Raising a lower bound a few operators at a time: 6 electrons in 6 orbitals of the molecule ClC1=CN1

The molecule C₂H₂ClN (SMILES ClC1=CN1, with its heavy atoms numbered from the left). Bond lengths in Å: C2–C3 1.29; C3–N 1.51; N–H6 1.03. We keep 6 electrons in 6 localized RHF/6-31G* orbitals, and freeze the other 32. Filled in the mean field: 1 = σ(N–H6), 2 = σ(C3–N), 3 = π(C2–C3). Empty: 4 = π*(C2–C3), 5 = σ*(C3–N), 6 = σ*(N–H6).

Let a_p and b_p remove an up and a down electron from orbital p, and E_pq = a_p†a_q + b_p†b_q. Then H = Σ h_pq E_pq + ½ Σ (pq|rs) (E_pq E_rs − δ_qr E_ps) is defined by these rounded integrals, with h_pq = h_qp and (pq|rs) = (qp|rs) = (rs|pq). Any others are set to zero. That can drop small repulsion integrals, apart from their mean field, which we add to h. With that and the rounding, this H is only a model of the active space. Energies are in millihartree.
h11 = −3043, h22 = −3035, h33 = −2251, h44 = −1897, h55 = −2257, h66 = −1986, h12 = −169, h13 = −78, h14 = 21, h15 = 78, h16 = −320, h23 = −20, h24 = 20, h25 = 161, h26 = −30, h34 = 102, h36 = −23, h45 = 1, h46 = −10, h56 = 43
(11|11) = 770, (11|22) = 463, (11|33) = 281, (11|44) = 272, (11|55) = 447, (11|66) = 678, (22|22) = 661, (22|33) = 393, (22|44) = 390, (22|55) = 615, (22|66) = 435, (33|33) = 480, (33|44) = 476, (33|55) = 411, (33|66) = 269, (44|44) = 497, (44|55) = 414, (44|66) = 261, (55|55) = 627, (55|66) = 424, (66|66) = 657
(12|12) = 25, (15|15) = 23, (16|16) = 171, (23|23) = 13, (24|24) = 12, (25|25) = 162, (26|26) = 16, (34|34) = 138, (35|35) = 14, (45|45) = 16, (56|56) = 19
(11|12) = 20, (11|13) = −17, (11|14) = −7, (11|16) = 54, (11|23) = 11, (11|24) = −10, (11|25) = −126, (11|26) = 20, (11|36) = 26, (22|12) = 31, (22|13) = 12, (22|14) = −7, (22|15) = −31, (22|16) = 108, (22|25) = −34, (22|34) = −57, (33|13) = 12, (33|15) = −14, (33|16) = 33, (33|25) = 58, (33|36) = −17, (44|13) = 11, (44|15) = −14, (44|16) = 33, (44|25) = 65, (44|34) = 10, (44|36) = −19, (55|12) = 18, (55|13) = 10, (55|15) = −23, (55|16) = 111, (55|34) = −76, (55|56) = 6, (66|12) = 11, (66|13) = −16, (66|14) = −6, (66|16) = 21, (66|23) = 7, (66|24) = −6, (66|25) = −118, (66|26) = 14, (66|36) = 28, (66|56) = 6
(12|15) = −21, (12|16) = 11, (12|23) = 6, (12|25) = −11, (12|26) = 16, (12|56) = −16, (13|16) = 11, (15|26) = −14, (15|34) = 8, (15|56) = 17, (16|25) = −57, (16|36) = −9, (16|56) = 9, (23|24) = −11, (23|35) = 12, (23|45) = −13, (24|35) = −12, (24|45) = 13, (25|34) = −54, (25|36) = −12, (25|46) = 7, (25|56) = −7, (26|56) = −16, (34|46) = −14, (35|45) = −14

E₀ is the lowest energy of this finite-basis H for 6 electrons with total spin 0. ⟨H⟩ is linear in the moments γ_pq = ⟨E_pq⟩ and Γ(pq|rs) = ⟨E_pq E_rs⟩ − δ_qr γ_ps, the spin-free one- and two-electron reduced density matrices (RDMs). As H is real, we can take the state to be real, with γ_pq = γ_qp and Γ(pq|rs) = Γ(rs|pq) = Γ(qp|sr). Minimizing ⟨H⟩ over all values of the moments that meet a chosen set of necessary conditions is a semidefinite program, and gives a lower bound (the variational 2-RDM method, or bootstrap).

Our operators are the excitations E_pq, the triplet excitations M_pq = √6 b_p†a_q, the singlet pairs S_pq = b_q a_p + b_p a_q, the triplet pairs T_pq = √6 a_q a_p, the hole pairs S† and T†, and c_p = √2 a_p and c†. The square roots only clear fractions. Averaging a state over all directions of its spin leaves γ and Γ unchanged, so we always do so, for trial states too. Then γ and Γ determine the averages of our operators' products. Normal ordering gives
⟨E_pq†E_rs⟩ = δ_pr γ_qs + Γ(qp|rs)
⟨M_pq†M_rs⟩ = 3δ_pr γ_qs − Γ(qp|rs) − 2Γ(qs|rp)
⟨S_pq†S_rs⟩ = Γ(pr|qs) + Γ(ps|qr)
For holes, add 2δ_pq w_rs + 2δ_rs w_pq − δ_ps w_rq − δ_rq w_ps to each Γ(pq|rs), where w = δ − γ.

The N-representability conditions that we impose are:
- Sum rules, two for the number of electrons and one for the total spin: Σ γ_pp = 6, Σ_r Γ(pq|rr) = 5γ_pq and Σ_r Γ(pr|rq) = −γ_pq.
- Box bounds: 0 ≤ γ_pp ≤ 2, 0 ≤ Γ(pp|qq) ≤ 4, and any other γ is within ±1 and Γ within ±2.
- ⟨A†A⟩ ≥ 0 for each single operator A above.
- The square O†O has ⟨O†O⟩ ≥ 0 for every real combination O of the operators in a chosen basis, so that their moment matrix ⟨A†B⟩ is positive semidefinite. It has a block for each type of operator, and the constant 1 counts as type E. Complete blocks give the P (S, T), Q (S†, T†) and G (E, M) conditions.

This H is small enough to diagonalize, so we do that first. To make a trial state, we take the main kets of the exact lowest state, and optimize and round their amplitudes. This trial state, which we don't normalize, gives an upper bound. In its kets, pq creates the singlet pair a_p†b_q† + a_q†b_p†, and pp creates a_p†b_p†.
ψ = 200|11 22 33⟩ − 38|11 22 44⟩ − 20|11 33 55⟩ − 18|22 33 66⟩ − 4|11 23 45⟩ + 4|11 44 55⟩ + 3|11 25 34⟩ + 3|16 25 33⟩ + 3|22 44 66⟩ − 2|12 33 56⟩ − 2|13 22 44⟩ − 2|13 22 66⟩ − 2|22 33 55⟩ + 2|33 55 66⟩ + |11 25 36⟩ − |11 33 66⟩ − |12 33 55⟩ − |12 33 66⟩ − |15 22 34⟩ − |16 25 44⟩
Its energy is U ≈ −10343.653, and its correlation energy, counted from its first ket, is 69. The orbitals hold 1.98, 1.97, 1.93, 0.07, 0.03 and 0.02 electrons. By the gap we mean U minus the lower bound, and by a gain or loss a rise or fall of the lower bound. We also solve with complete blocks beforehand, and use that bound and E₀ to judge our progress and decide when to stop.

We start with these operators in the basis:
Complete blocks: S, T
The bound is then −11204.

At each step we look for single operators or small groups that would rule out the current minimizer, and shortlist them, mainly by cheap estimates that use ψ. We try each candidate by solving again, and keep the one that raises the bound most per operator. Those that we show or work through are picked afterwards: the winner, and a sample that favours large gains and violations. Choices are made before rounding, and ties or very near ties are broken arbitrarily. Gains, losses and computed bounds follow from the rounded gaps, so a very small gain or loss shows as zero. Moments, matrix entries, weights and other diagnostics are each rounded from unrounded values, so they can disagree in the last digits, or show as zero when small. Numbers are computed in floating point unless they are called proved. Proved bounds are rounded outwards, and the windows between them come from the printed numbers, as do percentages. By the minimizer we mean the optimal moments, taken near their analytic centre if they aren't unique.

In tables, O combines the new operators, and perhaps some already in the basis, so that its square has a negative average at the minimizer.

Steps 1 to 4, showing only what we keep:
step | gap | add | O | ⟨O†O⟩ | in ψ | gain
1 | 860 | T16†, T26† | T16† + 0.8 T26† | −2.7 | 0.04 | 128
2 | 732 | T12†, T15† | T12† − T15† | −3.8 | 0.05 | 155
3 | 577 | T36† | T16† + 0.9 T36† | −2.8 | 0.16 | 64
4 | 513 | T23†, T24† | T24† − 0.9 T23† | −2.8 | 0.07 | 53

The dual solution is a certificate: it writes ⟨H⟩ as the bound plus nonnegative terms, such as weighted squares. A term's slack is its value in ψ, so the slacks add up to the gap and show where the bound, or ψ, falls short. In a tight certificate, an operator's square can therefore have a large weight only if the operator nearly annihilates ψ. A certificate's split into squares isn't unique, so squares that we quote in different places can come from different splits.

Step 5. The gap is 460. We try 15 candidates, and show 7.
Slack in each block or other part of the certificate, leaving out any that rounds to zero: single operators 13, S 344, T 92, T† 11.
Terms with most slack, taking at most one from each block: the square of S35 + 0.99 S23 − 0.88 S13 − 0.57 S45 + … with weight 22 has 96; the square of T45 − 0.64 T35 − 0.47 T56 + 0.38 T23 + … with weight 53 has 45.
The off-diagonal moments that lower the minimizer's energy most, relative to ψ, are Γ(11|25) = 0.48 (0.00 in ψ; coefficient −252 in ⟨H⟩, counting every term with this moment), γ16 = 0.18 (0.00 in ψ; coefficient −640 in ⟨H⟩) and Γ(25|34) = 0.74 (0.10 in ψ; coefficient −108 in ⟨H⟩).
Gains from some candidates: M11 and M31 → 32; M12 and M21 → 10; M12, M21 and M31 → 35; S11† and S13† → 36; S12† and S15† → 42; T45† → 6; T56† → 17.
A larger group can help where its members can't. So when progress is slow, we may also add many of a block's operators at once, and repeatedly drop those that the certificate needs least. Of the groups along the way that are small enough for one step (never over 14) and keep over 15% of the gain that the pruning starts with, we take the one that gains most per operator. Blocks that are hardly violated or lack fewer than four operators are left out. A dash means that the operators added gain too little to be worth pruning, or that pruning left no such group.
block | lowest eigenvalue if complete | missing operators | gain from all | group left by pruning | its gain | per operator
E | −3.7 | 37 | 445 | 1, E12, E13, E16, E22, E25, E33, E34, E43, E44, E52, E55, E61 | 331 | 25
M | −6.3 | 36 | 308 | M11, M12, M13, M15, M21, M23, M24, M26, M32, M35, M42, M62 | 211 | 18
S† | −3.3 | 21 | 315 | S11†, S12†, S13†, S15†, S16†, S22†, S23†, S25†, S26†, S33†, S35†, S44†, S55†, S66† | 275 | 20
T† | −1.4 | 8 | 62 | T25†, T56† | 31 | 16
We keep the constant, E12, E13, E16, E22, E25, E33, E34, E43, E44, E52, E55 and E61.

If a square averages to −v at the minimizer, forcing it up to zero should raise the bound by about kv²/2, where k is its stiffness. A new operator often gains more than that, since it allows other squares too. One extra solve gives the stiffness of every square: 1/k = gᵀ(∇²Φ)⁻¹g, where g is the gradient of that average with respect to the independent moments, and Φ = −μ Σ log det is the interior-point solver's barrier, summed over the blocks and scalar inequalities, at the central path's point with μ = gap/200.

Step 6. The gap is 129.4. We try 30 candidates, and show 10.
Slack by part: single operators 4, E 7, S 91, T 19, T† 8.
(a) The minimizer has Γ(12|12) = −1.75 (0.00 in ψ; coefficient 25 in ⟨H⟩), γ11 = 1.95, γ22 = 1.94 and Γ(12|21) = −1.90. For O = E12 + E21,
⟨O†O⟩ = [γ22 + Γ(12|21)] + [γ11 + Γ(12|21)] + 2Γ(12|12) = 0.04 + 0.05 − 3.50 = −3.41, against 0.05 in ψ.
Adding E21 would give the enlarged matrix the lowest eigenvalue −1.8, whose eigenvector's square has stiffness 24, which suggests a gain of 39. It gains 23.5.
(b) The minimizer has Γ(11|22) = 3.81. For O = M12 − M21,
⟨O†O⟩ = [3γ22 − 2Γ(11|22) − Γ(12|21)] + [3γ11 − 2Γ(11|22) − Γ(12|21)] + 6Γ(12|12) = 0.10 + 0.13 − 10.50 = −10.27, against 0.1 in ψ.
Adding M12 and M21 would give eigenvalue −5.1 and stiffness 3.5, so we expect 46. They gain 20.7.
Gains from other candidates: E15 → 11.2; E23 → 9.1; E24 → 9.5; E32 → 10.2; M13 and M31 → 5.0; S11† and S22† → 21.4; T25† → 5.4; T34† → 9.1.
We keep E21, which moves an electron from σ(N–H6) to σ(C3–N). Since E21 puts an electron into the nearly full σ(C3–N), it nearly annihilates ψ, and its square averages to only 0.026 there. The new certificate has E21 in the square of E44 + 0.86 E22 − 0.84 E21 − 0.44 E12 − 2.98 + …, with weight 23, and its cross terms with E21 supply 17 of the coefficient 25 of Γ(12|12) in ⟨H⟩.

Step 7. The gap is 105.9. We try 31 candidates, and show 10.
Off the diagonal, the energy is lowered most by Γ(25|25) = −0.37 (−0.20 in ψ; coefficient 162 in ⟨H⟩), Γ(11|25) = 0.08 (0.00 in ψ; coefficient −252 in ⟨H⟩) and Γ(15|22) = 0.33 (0.00 in ψ; coefficient −62 in ⟨H⟩).
The minimizer has Γ(23|23) = −1.24 (0.00 in ψ; coefficient 13 in ⟨H⟩) and Γ(12|32) = −0.99 (0.00 in ψ; coefficient 12 in ⟨H⟩). For A = M32, B = M23 and C = M21,
⟨A†A⟩ = 3γ22 − 2Γ(22|33) − Γ(23|32) = 0.20
⟨A†B⟩ = −3Γ(23|23) = 3.73, ⟨B†B⟩ = 3γ33 − 2Γ(22|33) − Γ(23|32) = 0.02
⟨A†C⟩ = −3Γ(12|32) = 2.97, ⟨B†C⟩ = 3γ13 − Γ(12|23) − 2Γ(13|22) = 0.16, ⟨C†C⟩ = 3γ11 − 2Γ(11|22) − Γ(12|21) = 0.15
So O = A − 0.8B − 0.6C has ⟨O†O⟩ = −9.1, against 0.27 in ψ.
Adding M21, M23 and M32 would give eigenvalue −4.6 and stiffness 3.3, so we expect 35. They gain 15.6.
Other candidates:
add | lowest eigenvector of the enlarged matrix | eigenvalue −v | eigenvector's square in ψ | k | kv²/2 | gain
E15 | 0.7 E15 − 0.4 E22 + 0.4 E33 − 0.3 E21 + … | −0.45 | 0.049 | 95 | 10 | 21.5
E24 | 0.7 E24 + 0.5 E33 − 0.4 E22 − 0.2 + … | −0.37 | 0.032 | 60 | 4.1 | 9.6
E51 | 0.6 E34 − 0.4 E22 + 0.4 E33 + 0.3 E51 + … | −0.15 | 0.15 | 350 | 3.9 | 10.0
M12, M23, M32 | 0.7 M23 − 0.5 M32 − 0.4 M12 | −4.7 | 0.10 | 3.6 | 40 | 16.2
M23, M32 | 0.7 M23 − 0.7 M32 | −3.6 | 0.13 | 1.1 | 7.1 | 4.9
S13†, S22† | 0.7 S22† + 0.7 S13† | −1.9 | 0.02 | 6.9 | 12 | 6.6
S13†, S22†, S33† | 0.7 S22† + 0.6 S33† + 0.4 S13† | −3.1 | 0.06 | 8.1 | 39 | 16.0
T25† | 0.7 T25† + 0.6 T12† + 0.2 T15† + 0.2 T23† + … | −0.38 | 0.004 | 60 | 4.3 | 10.3
T34† | 0.7 T34† − 0.7 T23† − 0.2 T24† − 0.1 T12† + … | −0.89 | 0.007 | 29 | 11 | 9.1
We keep E15, which moves an electron from σ*(C3–N) to σ(N–H6). Since E15 puts an electron into the nearly full σ(N–H6), it nearly annihilates ψ, and its square averages to only 0.0007 there. The new certificate has E15 in the square of E15 − 0.56 E12 − 0.44 E22 + 1.25 + …, with weight 65, and its cross terms with E15 supply −57 of the coefficient −62 of Γ(15|22) in ⟨H⟩.

Step 8. The gap is 84.4. We try 30 candidates, and show 8.
Slack by part: single operators 4, E 9, S 51, T 14, T† 6.
Terms with most slack: the square of S16 + 0.87 S55 + 0.63 S22 + 0.53 S25 + … with weight 13 has 28; the square of T56 + 0.5 T34 + 0.37 T26 + 0.35 T35 + … with weight 34 has 7.
The minimizer has Γ(24|33) = −0.19 (0.00 in ψ; coefficient 0 in ⟨H⟩) and γ24 = 0.16 (0.00 in ψ; coefficient 40 in ⟨H⟩). For A = E24, B = E22 and C = E33,
⟨A†A⟩ = γ44 + Γ(24|42) = 0.02
⟨A†B⟩ = γ24 + Γ(22|24) = 0.21, ⟨B†B⟩ = γ22 + Γ(22|22) = 3.88
⟨A†C⟩ = Γ(24|33) = −0.19, ⟨B†C⟩ = Γ(22|33) = 3.76, ⟨C†C⟩ = γ33 + Γ(33|33) = 3.73
So O = A − 0.7B + 0.7C has ⟨O†O⟩ = −0.50, against 0.088 in ψ.
Adding E24 would give eigenvalue −0.30 and stiffness 70, so we expect 3.2. It gains 9.5.
Other candidates:
add | eigenvector | −v | in ψ | k | kv²/2 | gain
E23 | 0.7 E23 + 0.7 E12 + 0.07 E13 − 0.07 E22 + … | −1.0 | 0.03 | 21 | 11 | 11.0
E23, E32 | 0.6 E32 + 0.6 E23 + 0.3 E12 + 0.3 E21 + … | −1.9 | 0.04 | 16 | 29 | 27.4
E41 | 0.8 E21 + 0.3 E12 + 0.3 E13 + 0.2 E41 + … | −0.11 | 0.14 | 170 | 1.0 | 2.1
M12, M23, M32 | 0.7 M23 − 0.5 M32 − 0.4 M12 | −4.8 | 0.10 | 3.1 | 36 | 16.8
M23, M32 | 0.7 M23 − 0.7 M32 | −3.7 | 0.13 | 0.90 | 6.2 | 4.8
S13†, S22†, S33† | 0.7 S22† + 0.6 S33† + 0.4 S13† | −3.2 | 0.06 | 7.0 | 36 | 16.5
T34† | 0.7 T34† − 0.7 T23† − 0.2 T24† − 0.1 T12† + … | −0.87 | 0.006 | 32 | 12 | 7.8
We keep E23 and E32.

Step 9. The gap is 57.0. We try 30 candidates, and show 7.
Slack by part: single operators 5, E 10, S 30, T 9, T† 3.
Off the diagonal, the energy is lowered most by Γ(16|16) = −0.32 (−0.18 in ψ; coefficient 171 in ⟨H⟩), Γ(25|25) = −0.32 (−0.20 in ψ; coefficient 162 in ⟨H⟩), Γ(11|25) = 0.07 (0.00 in ψ; coefficient −252 in ⟨H⟩) and Γ(25|36) = 0.44 (0.02 in ψ; coefficient −24 in ⟨H⟩).
The minimizer has Γ(56|65) = −0.057 (0.00 in ψ; coefficient 19 in ⟨H⟩), Γ(15|65) = 0.023 (0.000 in ψ; coefficient 34 in ⟨H⟩), γ55 = 0.06, γ66 = 0.057 and Γ(15|51) = −0.02. For O = E56 − 0.4 E15,
⟨O†O⟩ = [γ66 + Γ(56|65)] + 0.16[γ55 + Γ(15|51)] − 0.8Γ(15|65) = 0.0000 + 0.0064 − 0.0184 = −0.0120, against 0.019 in ψ.
Adding E56 would give eigenvalue −0.023 and stiffness 1200, so we expect 0.3. It gains 1.0.
Other candidates:
add | eigenvector | −v | in ψ | k | kv²/2 | gain
E11, E36 | 0.7 E36 + 0.5 E11 − 0.4 E33 − 0.2 E25 + … | −0.29 | 0.058 | 220 | 9.3 | 17.3
E36 | 0.7 E36 − 0.4 E33 − 0.3 E25 + 0.3 E22 + … | −0.18 | 0.064 | 210 | 3.4 | 11.9
E46 | 0.6 E46 + 0.5 E34 + 0.4 E25 − 0.3 E21 + … | −0.038 | 0.019 | 430 | 0.3 | 1.6
M12, M14 | 0.7 M14 + 0.7 M12 | −0.58 | 0.026 | 27 | 4.5 | 3.0
M12, M14, M26 | 0.7 M12 + 0.6 M14 − 0.4 M26 | −0.68 | 0.026 | 31 | 7.2 | 5.0
T56† | 0.9 T23† − 0.4 T26† + 0.2 T24† − 0.1 T56† + … | −0.088 | 0.11 | 440 | 1.7 | 2.7
We keep E36, which moves an electron from σ*(N–H6) to π(C2–C3). The new certificate has E36 in the square of E33 − E16 − 0.76 E36 − 3.33 + …, with weight 44.

Step 10. The gap is 45.1. We try 31 candidates.
As a check, we then solve for each operator not yet in block E, with these gains: E11 → 5.4; E14 → 1.8; E24 → 6.7; E26 → 4.7; E31 → 2.4; E35 → 4.6; E41 → 0.2; E42 → 2.1; E45 → 0.7; E46 → 0.9; E51 → 0.7; E53 → 0.2; E54 → 1.2; E56 → 3.2; E62 → 0.9; E63 → 2.1; E64 → 1.1; E65 → 1.3; E66 → 5.4.
And for each not yet in block T†: T13† → 1.2; T14† → 1.1; T25† → 1.5; T34† → 1.2; T35† → 0.7; T45† → 0.0; T46† → 0.0; T56† → 0.4.
The best of these is also the best of our candidates. We keep E24, which moves an electron from π*(C2–C3) to σ(C3–N). The new certificate has E24 in the square of E24 − 0.27 E23 − 0.21 E32 − 1.06 + …, with weight 37, and its cross terms with E24 supply −15 of the coefficient −22 of Γ(23|24) in ⟨H⟩.

Step 11. The gap is 38.4. We try 31 candidates, and show 8.
Slack by part: single operators 4.2, E 9.1, S 19.3, T 4.2, T† 1.6.
Terms with most slack: the square of S66 + 0.87 S55 + 0.44 S16 + 0.32 S36 + … with weight 51 has 7; the square of E25 + 0.65 E44 + 0.64 E33 − 1.98 + … with weight 133 has 3.4.
(a) The minimizer has Γ(11|11) = 1.910 (1.98 in ψ), Γ(33|33) = 1.868 (1.92 in ψ), γ11 = 1.955 (1.981 in ψ), γ33 = 1.912, γ44 = 0.08, Γ(11|33) = 3.803, Γ(11|44) = 0.143, Γ(33|44) = 0.017 and Γ(44|44) = 0.08. For O = E11 − E33 − 0.7 E44,
⟨O†O⟩ = [γ11 + Γ(11|11)] + [γ33 + Γ(33|33)] + 0.49[γ44 + Γ(44|44)] − 2Γ(11|33) − 1.4Γ(11|44) + 1.4Γ(33|44) = 3.865 + 3.780 + 0.078 − 7.606 − 0.200 + 0.024 = −0.059, against 0.047 in ψ.
Adding E11 would give eigenvalue −0.060 and stiffness 910, so we expect 1.6. It gains 5.7.
(b) The minimizer has Γ(23|53) = −0.18 (0.00 in ψ; coefficient 24 in ⟨H⟩), γ55 = 0.04, Γ(23|32) = −1.88 and Γ(35|53) = −0.04. For O = E35 + 0.9 E23,
⟨O†O⟩ = [γ55 + Γ(35|53)] + 0.81[γ33 + Γ(23|32)] + 1.8Γ(23|53) = 0.00 + 0.03 − 0.32 = −0.29, against 0.023 in ψ.
Adding E35 would give eigenvalue −0.18 and stiffness 250, so we expect 4.1. It gains 3.8.
(c) The minimizer has Γ(12|62) = −0.16 (0.00 in ψ; coefficient 32 in ⟨H⟩), γ22 = 1.96, γ66 = 0.05, Γ(11|66) = 0.03, Γ(16|61) = 0.00 and Γ(22|22) = 1.94. For O = S16† + S22†,
⟨O†O⟩ = [2 − γ11 − γ66 + Γ(11|66) + Γ(16|61)] + [4 − 4γ22 + 2Γ(22|22)] + 4Γ(12|62) = 0.03 + 0.04 − 0.64 = −0.57, against 0.043 in ψ.
Adding S16† and S22† would give eigenvalue −0.29 and stiffness 180, so we expect 7.6. They gain 3.3.
Gains from other candidates: E26 → 5.3; E54 → 0.7; M12 and M26 → 3.3; M23 and M35 → 2.1; T25† → 0.9.
We keep E11, which counts the electrons in σ(N–H6). To see why E33 and E11 go together, note that E33|11 22 33⟩ = E11|11 22 33⟩. So this ket of ψ is annihilated by E33 − E11. Its square averages to 0.17 in ψ, against 3.8 for E33 alone. The new certificate has E11 in the square of E33 + 0.9 E44 − 0.7 E11 − 1.57 + …, with weight 99.

Step 12. The gap is 32.7. We try 30 candidates, and show 9.
Off the diagonal, the energy is lowered most by Γ(16|16) = −0.26 (−0.18 in ψ; coefficient 171 in ⟨H⟩), Γ(25|25) = −0.26 (−0.20 in ψ; coefficient 162 in ⟨H⟩), Γ(25|34) = 0.15 (0.10 in ψ; coefficient −108 in ⟨H⟩) and Γ(25|36) = 0.24 (0.02 in ψ; coefficient −24 in ⟨H⟩).
The minimizer has Γ(11|14) = 0.23 (0.00 in ψ; coefficient −14 in ⟨H⟩) and γ14 = 0.07 (0.00 in ψ; coefficient 42 in ⟨H⟩). For A = E14, B = E11 and C = E33,
⟨A†A⟩ = γ44 + Γ(14|41) = 0
⟨A†B⟩ = γ14 + Γ(11|14) = 0.30, ⟨B†B⟩ = γ11 + Γ(11|11) = 3.89
⟨A†C⟩ = Γ(14|33) = −0.04, ⟨B†C⟩ = Γ(11|33) = 3.80, ⟨C†C⟩ = γ33 + Γ(33|33) = 3.80
So O = A − 0.6B + 0.6C has ⟨O†O⟩ = −0.38, against 0.064 in ψ.
Adding E14 would give eigenvalue −0.26 and stiffness 34, so we expect 1.1. It gains 1.9.
Other candidates:
add | eigenvector | −v | in ψ | k | kv²/2 | gain
E26 | 0.7 E26 + 0.5 E12 + 0.4 E32 + 0.1 E21 + … | −0.18 | 0.017 | 200 | 3.2 | 4.2
E35 | 0.7 E35 + 0.6 E23 + 0.2 E21 + 0.2 E12 + … | −0.19 | 0.014 | 210 | 3.8 | 3.1
E62 | 0.5 E21 + 0.5 E23 + 0.4 E12 + 0.1 E62 + … | −0.016 | 0.041 | 1500 | 0.2 | 0.7
E65 | 0.7 E65 − 0.5 E12 − 0.4 E32 + 0.4 E13 + … | −0.026 | 0.022 | 1000 | 0.3 | 0.9
M12, M26 | 0.7 M12 − 0.7 M26 | −0.40 | 0.029 | 68 | 5.4 | 2.7
M23, M35 | 0.7 M23 − 0.7 M35 | −0.48 | 0.038 | 35 | 4.0 | 2.1
T34† | 0.6 T34† − 0.5 T24† − 0.5 T12† − 0.2 T23† + … | −0.018 | 0.026 | 11 | <0.1 | 0.0
T35† | 0.6 T24† + 0.6 T12† − 0.4 T35† + 0.3 T26† + … | −0.035 | 0.035 | 210 | 0.1 | 0.4
We keep E26, which moves an electron from σ*(N–H6) to σ(C3–N). The new certificate has E26 in the square of E26 + 0.69 E16 + 0.44 E12 + 0.91 + …, with weight 30, and its cross terms with E26 supply 27 of the coefficient 32 of Γ(12|62) in ⟨H⟩.

Step 13. The gap is 28.45. We try 30 candidates, and show 7.
(a) The minimizer has Γ(23|53) = −0.17 (0.00 in ψ; coefficient 24 in ⟨H⟩), γ33 = 1.92, γ55 = 0.04, Γ(23|32) = −1.91 and Γ(35|53) = −0.04. For O = E23 + E35,
⟨O†O⟩ = [γ33 + Γ(23|32)] + [γ55 + Γ(35|53)] + 2Γ(23|53) = 0.01 + 0.00 − 0.34 = −0.33, against 0.028 in ψ.
Adding E35 would give eigenvalue −0.18 and stiffness 230, so we expect 3.7. It gains 3.37.
(b) The minimizer has γ22 = 1.96, Γ(22|55) = 0.02, Γ(25|52) = 0.01 and Γ(33|33) = 1.89. For O = S25† + 0.9 S33†,
⟨O†O⟩ = [2 − γ22 − γ55 + Γ(22|55) + Γ(25|52)] + 0.81[4 − 4γ33 + 2Γ(33|33)] + 3.6Γ(23|53) = 0.03 + 0.08 − 0.61 = −0.50, against 0.12 in ψ.
Adding S25† and S33† would give eigenvalue −0.28 and stiffness 75, so we expect 2.9. They gain 1.79.
Gains from other candidates: E14 → 2.10; E45 → 0.48; M13 and M31 → 0.02; S13† and S34† → 1.43; T35† → 0.42.
We keep E35, which moves an electron from σ*(C3–N) to π(C2–C3). The new certificate has E35 in the square of E35 + 0.56 E15 + 0.2 E23 − 0.94 + …, with weight 45, and its cross terms with E35 supply 18 of the coefficient 24 of Γ(23|53) in ⟨H⟩.

Step 14. The gap is 25.08. We try 29 candidates, and show 8.
Terms with most slack: the square of S66 + 0.63 S55 + 0.41 S36 + 0.19 S11 + … with weight 77 has 3.3; the square of T26 − 0.8 T35 − 0.51 T15 − 0.3 T16 + … with weight 28 has 2.4.
(a) The minimizer has Γ(13|34) = −0.16 (0.00 in ψ; coefficient 0 in ⟨H⟩) and γ14 = 0.06 (0.00 in ψ; coefficient 42 in ⟨H⟩). For A = S13† and B = S34†,
⟨A†A⟩ = 2 − γ11 − γ33 + Γ(11|33) + Γ(13|31) = 0.04
⟨A†B⟩ = −γ14 + Γ(13|34) + Γ(14|33) = −0.26, ⟨B†B⟩ = 2 − γ33 − γ44 + Γ(33|44) + Γ(34|43) = 0.03
So O = A + B has ⟨O†O⟩ = −0.45, against 0.007 in ψ.
Adding S13† and S34† would give eigenvalue −0.23 and stiffness 74, so we expect 2.0. They gain 1.19.
(b) The minimizer has Γ(11|14) = 0.19 (0.00 in ψ; coefficient −14 in ⟨H⟩). For A = E14, B = E11 and C = E33,
⟨A†A⟩ = γ44 + Γ(14|41) = 0
⟨A†B⟩ = γ14 + Γ(11|14) = 0.24, ⟨B†B⟩ = γ11 + Γ(11|11) = 3.91
⟨A†C⟩ = Γ(14|33) = −0.05, ⟨B†C⟩ = Γ(11|33) = 3.80, ⟨C†C⟩ = γ33 + Γ(33|33) = 3.80
So O = A − 0.6B + 0.6C has ⟨O†O⟩ = −0.31, against 0.064 in ψ.
Adding E14 would give eigenvalue −0.23 and stiffness 34, so we expect 0.90. It gains 1.78.
(c) The minimizer has Γ(13|13) = 0.96 (0.00 in ψ; coefficient 0 in ⟨H⟩), γ11 = 1.97, γ33 = 1.92 and Γ(13|31) = −1.88. For O = E13 − E31,
⟨O†O⟩ = [γ33 + Γ(13|31)] + [γ11 + Γ(13|31)] − 2Γ(13|13) = 0.04 + 0.09 − 1.92 = −1.79, against 0.09 in ψ.
Adding E31 would give eigenvalue −0.92 and stiffness 1.0, so we expect 0.42. It gains 2.54.
Gains from other candidates: M11, M14 and M33 → 0.99; M13 and M31 → 0.24; M14 and M33 → 0.93; T13† → 0.47; T13†, T34† and T35† → 1.09.
We keep E31, which moves an electron from σ(N–H6) to π(C2–C3).

Step 15. The gap is 22.54. We try 27 candidates, and show 11.
(a) The minimizer has Γ(14|32) = 0.14 (0.00 in ψ; coefficient 0 in ⟨H⟩), γ33 = 1.92, γ44 = 0.08, Γ(14|41) = −0.08 and Γ(23|32) = −1.90. For O = E14 − E23,
⟨O†O⟩ = [γ44 + Γ(14|41)] + [γ33 + Γ(23|32)] − 2Γ(14|32) = 0.00 + 0.02 − 0.28 = −0.26, against 0.027 in ψ.
Adding E14 would give eigenvalue −0.20 and stiffness 10, so we expect 0.20. It gains 1.23.
(b) The minimizer has Γ(11|11) = 1.946 (1.979 in ψ), Γ(16|16) = −0.24 (−0.18 in ψ; coefficient 171 in ⟨H⟩), γ11 = 1.967, γ66 = 0.03 and Γ(66|66) = 0.03. For O = S11† + 0.1 S66†,
⟨O†O⟩ = [4 − 4γ11 + 2Γ(11|11)] + 0.01[4 − 4γ66 + 2Γ(66|66)] + 0.4Γ(16|16) = 0.024 + 0.039 − 0.096 = −0.033, against 0.0010 in ψ.
Adding S11† and S66† would give eigenvalue −0.036 and stiffness 1300, so we expect 0.84. They gain 0.96.
(c) The minimizer has Γ(25|36) = 0.21 (0.02 in ψ; coefficient −24 in ⟨H⟩) and Γ(25|25) = −0.26 (−0.20 in ψ; coefficient 162 in ⟨H⟩). For A = E25, B = E52, C = E63 and D = E43,
⟨A†A⟩ = γ55 + Γ(25|52) = 0.047
⟨A†B⟩ = Γ(25|25) = −0.257, ⟨B†B⟩ = γ22 + Γ(25|52) = 1.97
⟨A†C⟩ = Γ(25|36) = 0.210, ⟨B†C⟩ = Γ(25|63) = −0.02, ⟨C†C⟩ = γ33 + Γ(36|63) = 1.91
⟨A†D⟩ = Γ(25|34) = 0.133, ⟨B†D⟩ = Γ(25|43) = −0.04, ⟨C†D⟩ = Γ(34|63) = 0.00, ⟨D†D⟩ = γ33 + Γ(34|43) = 1.92
So O = A + 0.1B − 0.1C − 0.07D has ⟨O†O⟩ = −0.016, against 0.020 in ψ.
Adding E63 would give eigenvalue −0.024 and stiffness 2700, so we expect 0.78. It gains 1.97.
Gains from other candidates: E42 → 0.24; E51 → 1.21; E62 → 0.86; E65 → 0.60; M16 and M61 → 0.52; T13† → 0.07; T25† → 0.53; T35† → 0.65.
We keep E63, which moves an electron from π(C2–C3) to σ*(N–H6).

Step 16. The gap is 20.57. We try 26 candidates, and show 7.
Slack by part: single operators 2.0, E 6.5, S 8.7, T 2.3, T† 1.1.
Off the diagonal, the energy is lowered most by Γ(25|25) = −0.27 (−0.20 in ψ; coefficient 162 in ⟨H⟩), Γ(16|16) = −0.23 (−0.18 in ψ; coefficient 171 in ⟨H⟩), Γ(11|25) = 0.019 (0.000 in ψ; coefficient −252 in ⟨H⟩) and Γ(15|26) = 0.13 (−0.01 in ψ; coefficient −28 in ⟨H⟩).
add | eigenvector | −v | in ψ | k | kv²/2 | gain
E14 | 0.7 E14 − 0.5 E23 + 0.3 E33 − 0.2 E11 + … | −0.19 | 0.019 | 11 | 0.20 | 1.45
E42 | 0.6 E24 − 0.6 E35 + 0.4 E12 + 0.06 E42 + … | −0.0068 | 0.013 | 2500 | 0.06 | 0.16
E51 | 0.6 E26 − 0.6 E34 − 0.4 E15 − 0.1 E51 + … | −0.020 | 0.021 | 3400 | 0.68 | 1.31
E53 | 0.7 E24 − 0.5 E26 − 0.4 E35 − 0.06 E53 + … | −0.0067 | 0.010 | 3100 | 0.07 | 0.16
S11†, S66† | S11† + 0.1 S66† | −0.037 | 0.0034 | 1500 | 1.0 | 1.14
T13† | 0.7 T13† + 0.6 T24† + 0.3 T12† + 0.08 T23† + … | −0.11 | 0.030 | 7.0 | 0.04 | 0.07
T35† | 0.6 T24† − 0.4 T15† − 0.4 T35† + 0.4 T12† + … | −0.028 | 0.037 | 770 | 0.30 | 0.60
We keep E14, which moves an electron from π*(C2–C3) to σ(N–H6).

Step 17. The gap is 19.12. We try 25 candidates, and show 10.
add | eigenvector | −v | in ψ | k | kv²/2 | gain
E45 | 0.6 E45 − 0.5 E32 − 0.2 E21 − 0.2 E15 + … | −0.024 | 0.016 | 800 | 0.23 | 0.53
E51 | 0.6 E34 − 0.6 E26 + 0.4 E15 + 0.1 E51 + … | −0.020 | 0.021 | 3800 | 0.76 | 1.34
E53 | 0.8 E14 + 0.4 E24 − 0.3 E26 − 0.09 E53 + … | −0.016 | 0.015 | 1600 | 0.20 | 0.34
E54 | 0.6 E26 − 0.5 E54 + 0.4 E23 + 0.3 E12 + … | −0.030 | 0.017 | 960 | 0.43 | 0.55
E56 | 0.7 E56 − 0.4 E21 − 0.3 E23 − 0.3 E12 + … | −0.018 | 0.013 | 1400 | 0.23 | 0.58
E64 | 0.8 E25 + 0.5 E64 − 0.2 E13 − 0.1 E11 + … | −0.029 | 0.023 | 970 | 0.41 | 0.73
M16, M52, M61 | M16 − 0.1 M61 + 0.06 M52 | −0.044 | 0.019 | 1700 | 1.6 | 1.82
S11†, S66† | S11† + 0.1 S66† | −0.034 | 0.0033 | 1600 | 0.92 | 1.00
T25† | 0.7 T25† + 0.4 T15† − 0.4 T26† − 0.3 T16† + … | −0.019 | 0.013 | 1200 | 0.22 | 0.51
T35† | 0.5 T15† − 0.5 T24† − 0.5 T26† + 0.4 T35† + … | −0.017 | 0.036 | 760 | 0.11 | 0.23
We keep E51, which moves an electron from σ(N–H6) to σ*(C3–N).

Step 18. The gap is 17.78. We try 23 candidates, and show 9.
Terms with most slack: the square of S35 − 0.19 S45 − 0.13 S24 − 0.07 S56 + … with weight 95 has 2.1; the square of E25 + 0.57 E33 + 0.55 E44 − 1.09 + … with weight 259 has 1.9.
add | eigenvector | −v | in ψ | k | kv²/2 | gain
E42 | 0.7 E24 − 0.6 E35 − 0.2 E23 + 0.05 E42 + … | −0.0052 | 0.010 | 6200 | 0.08 | 0.19
E53 | 0.6 E24 + 0.5 E14 − 0.5 E26 − 0.06 E53 + … | −0.0080 | 0.0094 | 3800 | 0.12 | 0.24
E54 | 0.6 E26 + 0.5 E23 − 0.5 E54 + 0.3 E12 + … | −0.030 | 0.015 | 1200 | 0.54 | 0.67
E64 | 0.8 E25 + 0.5 E64 − 0.2 E13 − 0.1 E11 + … | −0.027 | 0.022 | 1100 | 0.40 | 0.71
E65 | 0.6 E65 − 0.5 E12 + 0.3 E35 − 0.2 E34 + … | −0.023 | 0.010 | 1300 | 0.34 | 0.64
M16, M25, M52, M61 | 0.7 M25 − 0.7 M16 − 0.1 M52 + 0.1 M61 | −0.091 | 0.025 | 300 | 1.2 | 2.89
S11†, S33†, S44†, S66† | 0.7 S11† + 0.7 S33† + 0.1 S44† + 0.08 S66† | −0.075 | 0.0014 | 56 | 0.16 | 1.44
S11†, S66† | S11† + 0.1 S66† | −0.037 | 0.0030 | 1600 | 1.1 | 1.15
T25† | 0.7 T25† + 0.5 T15† − 0.4 T26† − 0.2 T16† + … | −0.018 | 0.013 | 1200 | 0.19 | 0.50
We keep M16, M25, M52 and M61. Note that M16|22 33 66⟩ = −M61|11 22 33⟩. These kets have amplitudes −18 and 200 in ψ, so they cancel in M16 − 0.09 M61. Its square averages to 0.0015 in ψ, against 0.049 for M16 alone. The new certificate has M61 in the square of M16 − 0.21 M25 − 0.11 M61 + 0.05 M52, with weight 72, and its cross terms with M61 supply 47 of the coefficient 171 of Γ(16|16) in ⟨H⟩.

With 37 operators added, the bound is −10358.54 and the gap is 14.89. We stop here to keep the program small.

To judge what completing one block would gain, we can add up kv²/2 over the negative eigenvectors that it would have at the last minimizer:
block | lowest eigenvalue | Σ kv²/2 | gain
E | −0.046 | 2.9 | 4.31
M | −0.14 | 2.3 | 4.73
S† | −0.11 | 1.0 | 4.02
T† | −0.026 | 0.25 | 0.57
Completing every block, which gives all of P, Q and G, would leave a gap of 4.75. Adding the T1 and T2 conditions as well, ⟨O†O + OO†⟩ ≥ 0 for every cubic O, would leave 0.784.

A cheaper search takes the candidate with the highest score per operator at each step, without trying the others. Let −v be the lowest eigenvalue that the candidate's block would have at the minimizer, and s the average in ψ of that eigenvector's square. To offset the factors √6, we divide the violations in blocks M, T and T† by 3 before comparing them. From the same start, each score picks up to 20 operators, and stops sooner if it finds no candidate that fits. These are its picks, and the gap after each:
By the violation v: S11† and S22† → 845; S33† → 837; S12† → 800; S13† → 777; S23† → 747; S15† → 690; S25† → 559; S35† → 511; E13 and E23 → 498; E14 → 488; S24† → 470; E24 → 451; E12 and E15 → 400; S16† → 371; S26† → 333; S36† → 327; S44† → 312.
By the relative violation v/(v + s): T12† and T13† → 834; T23† → 768; T16† → 738; T25† → 723; T34† → 721; T15† → 539; T14† → 512; T26† → 452; T24† → 440; T36† → 436; T35† → 426; S12† and S13† → 421; S23† → 389; S22† → 373; S11† → 323; S15† → 287.8; S33† → 273.9; S16† → 261.9.
By their product v²/(v + s): S11† and S22† → 845; S33† → 837; S12† → 800; S13† → 777; S23† → 747; S15† → 690; S25† → 559; E12 and E32 → 518; E31 → 504; E21 → 492; E15 → 458; S16† → 433; S26† → 395; S36† → 388; E26 → 371; E11, E22 and E34 → 334.
The search above, which also added many operators at once and pruned them, left 129.4 after 20 operators.

The sum-of-squares certificate for the conditions that we chose, rounded to rational numbers and verified in exact arithmetic, proves E₀ ≥ −10358.55. These are some of its main squares:
weight | operator | slack
384 | E16 − 0.18 E25 + 0.16 E22 − 0.32 + … | 0.5
334 | E25 + 0.39 E33 + 0.39 E44 − 1.01 + … | 1.2
213 | E33 + 0.93 E44 + 0.59 E22 − 2.89 + … | 0.4
165 | E34 − 0.32 E55 − 0.29 E22 + 0.6 + … | 0.5
80 | S44 + 0.2 S33 − 0.09 S36 + 0.08 S25 + … | 0.4
74 | M16 − 0.1 M61 − 0.07 M25 + 0.03 M52 | 0.3
The sum E33 + E44 counts the electrons in π(C2–C3) and π*(C2–C3) together, and that number fluctuates much less than its parts: its variance is 0.0005 in ψ, against 0.14 for E33 alone.

With the trial state, we have proved −10358.55 ≤ E₀ ≤ −10343.65, a window of 14.90, or 22% of ψ's correlation energy. Our earlier diagonalization gave E₀ ≈ −10344.33, so the lower bound is off by 14.22 and the upper by 0.68.